Eleven strictly correlated electrons in a Gaussian cloud with an exponential core

In continuous three-dimensional space, eleven electrons have a density ρ that is the sum of a part ∝ exp(−2r), holding 8, and a part ∝ exp(−r²/4), holding 3. Pairs at distance d repel with w = exp(−d/5)/d. V is the least mean repulsion of any plan, a joint distribution of the 11 positions with density ρ.

Bounds on V are rounded outwards (lower ones down, upper ones up), and percentages come from the printed numbers unless stated otherwise.

A first bound uses only ∫r²ρ = 8·3 + 3·6 = 42. As Σ_{i<j} d² = 11Σ|r_i|² − |Σr_i|², the mean d² of the 55 pairs is at most (1/5)·42 = 8.4, and since w is falling and convex in d², V is at least 55 times w at that d²: V ≥ 10.6.

Upper bounds. The mean number N(r) within r is 1, 2, … at r = 0.594, 0.829, 1.03, 1.23, 1.44, 1.65, 1.90, 2.18, 2.55, 3.09. Cut ρ into 2200 thin shells of equal weight, deal them into 200 equally likely configurations, optimize each one's angles and rotate it at random. Placing electrons at N(r) = t, 1 + t, 2 + t, … for 0 < t < 1 gives V ≤ 16.064, the zigzag t, 2 − t, 2 + t, 4 − t, 4 + t, … gives 15.991, and annealing the deal gives 15.978 (14 s).

Lower bounds. Suppose w ≥ g = u(r) + u(r′) + Σ_{l≤L} K_l(r, r′) P_l(cos θ) at all radii and mutual angles θ, where each kernel K_l is positive semidefinite. Summed over all pairs and self-pairs, its term is a sum of squared multipole moments, which average at least those of ρ (zero for l > 0). So V ≥ 10∫ρu + ½∬ρρK₀ − ½Σ∫ρK_l(r, r). A semidefinite program finds g in 20 radial splines, and interval arithmetic checks it everywhere, lowering it slightly where needed. Gaps to the best plan are relative to its repulsion:
L | unknowns | V ≥ | gap | time | g at r = r′ = 1.5
0 | 210 | 10.775 | 33% | 3 s | 0.183
1 | 420 | 15.134 | 5.3% | 5 s | 0.305 + 0.175 cos θ
2 | 630 | 15.793 | 1.2% | 7 s | 0.344 + 0.235 cos θ + 0.073 P₂
3 | 840 | 15.939 | 0.24% | 8 s | 0.367 + 0.276 cos θ + 0.119 P₂ + 0.032 P₃
4 | 1050 | no gain | 0.24% | 10 s | 0.367 + 0.276 cos θ + 0.119 P₂ + 0.032 P₃
Terms of g under 0.0005 in size are left out.

So 15.939 ≤ V ≤ 15.978. What follows is uncertified. In the best plan, multipole fluctuations account for 15% of the unrounded gap (l = 1), 10% (l = 2) and 8% (l = 3). The rest is any other l, w − g on the plan's pairs, and discretization.

The bound's derivative approximates the Kantorovich potential v = δV/δρ; a trap −v would balance the repulsion. The last three columns are averages over the best plan, for an electron at r and for the count within r:
r | N(r) | ρ | v − v(4.1) | outward force | distance to nearest neighbour | count's variance
0.3 | 0.19 | 1.5 | 4.44 | 1.1 | 1.1 | 0.15
0.48 | 0.61 | 1.0 | 4.20 | 1.5 | 1.1 | 0.24
0.76 | 1.68 | 0.62 | 3.71 | 1.9 | 1.1 | 0.40
0.99 | 2.78 | 0.40 | 3.26 | 1.9 | 1.2 | 0.57
1.2 | 3.84 | 0.28 | 2.87 | 1.9 | 1.3 | 0.20
1.4 | 4.83 | 0.20 | 2.51 | 1.7 | 1.4 | 0.27
1.7 | 6.20 | 0.12 | 2.02 | 1.5 | 1.5 | 0.90
1.9 | 7.01 | 0.084 | 1.73 | 1.4 | 1.6 | 0.63
2.3 | 8.35 | 0.044 | 1.24 | 1.1 | 1.9 | 0.35
2.7 | 9.33 | 0.022 | 0.854 | 0.87 | 2.2 | 0.57
3.4 | 10.36 | 0.0066 | 0.349 | 0.59 | 2.8 | 0.23
4.1 | 10.79 | 0.0017 | 0 | 0.41 | 3.4 | 0.17

How closely the rounded series for g follow w at r = r′ = 1.5:
θ | w | L = 1 | L = 2 | L = 4
15° | 2.361 | 0.474 | 0.637 | 0.766
30° | 1.103 | 0.457 | 0.593 | 0.691
45° | 0.692 | 0.429 | 0.528 | 0.586
60° | 0.494 | 0.393 | 0.452 | 0.476
75° | 0.380 | 0.350 | 0.376 | 0.380
90° | 0.308 | 0.305 | 0.308 | 0.308
105° | 0.261 | 0.260 | 0.254 | 0.259
120° | 0.229 | 0.218 | 0.217 | 0.228
150° | 0.193 | 0.153 | 0.186 | 0.192
180° | 0.183 | 0.130 | 0.182 | 0.178

Each program's dual is a relaxed pair distribution. In any plan 11 + 2⟨Σ_{i<j} P_l(cos θ)⟩ is a mean square, but these distributions need to keep it nonnegative only for l ≤ L:
l | L = 1 | L = 2 | L = 4 | plan
1 | 0.3 | 0.1 | 0.1 | 0.3
2 | −39 | 1.6 | 1.1 | 1.0
3 | 24 | −27 | 3 | 2.4
4 | 44 | 50 | 10 | 11
5 | −4 | −2.2 | 24 | 16
6 | −9 | 28 | 8 | 14

Some of the plan's configurations, as radii and angles from the outermost, with their repulsion before rounding:
4.0 at 0°, 2.8 at 109°, 2.8 at 108°, 1.8 at 71°, 1.5 at 132°, 1.4 at 132°, 1.3 at 60°, 1.2 at 59°, 1.2 at 53°, 0.84 at 135°, 0.24 at 73°: repulsion 15.9
4.1 at 0°, 2.7 at 118°, 2.5 at 89°, 1.9 at 75°, 1.7 at 77°, 1.5 at 151°, 1.3 at 120°, 1.1 at 52°, 1.0 at 40°, 0.74 at 125°, 0.36 at 86°: repulsion 15.9
3.5 at 0°, 2.8 at 90°, 2.3 at 88°, 2.0 at 101°, 1.7 at 71°, 1.7 at 166°, 1.5 at 121°, 0.95 at 45°, 0.94 at 43°, 0.74 at 107°, 0.44 at 122°: repulsion 16.0
3.7 at 0°, 2.5 at 86°, 2.2 at 87°, 2.2 at 105°, 1.9 at 74°, 1.7 at 166°, 1.4 at 120°, 1.0 at 46°, 0.92 at 40°, 0.65 at 104°, 0.51 at 119°: repulsion 16.0
3.4 at 0°, 2.7 at 111°, 2.2 at 89°, 2.0 at 78°, 2.0 at 77°, 1.8 at 166°, 1.3 at 116°, 1.1 at 55°, 0.80 at 31°, 0.65 at 122°, 0.57 at 105°: repulsion 16.0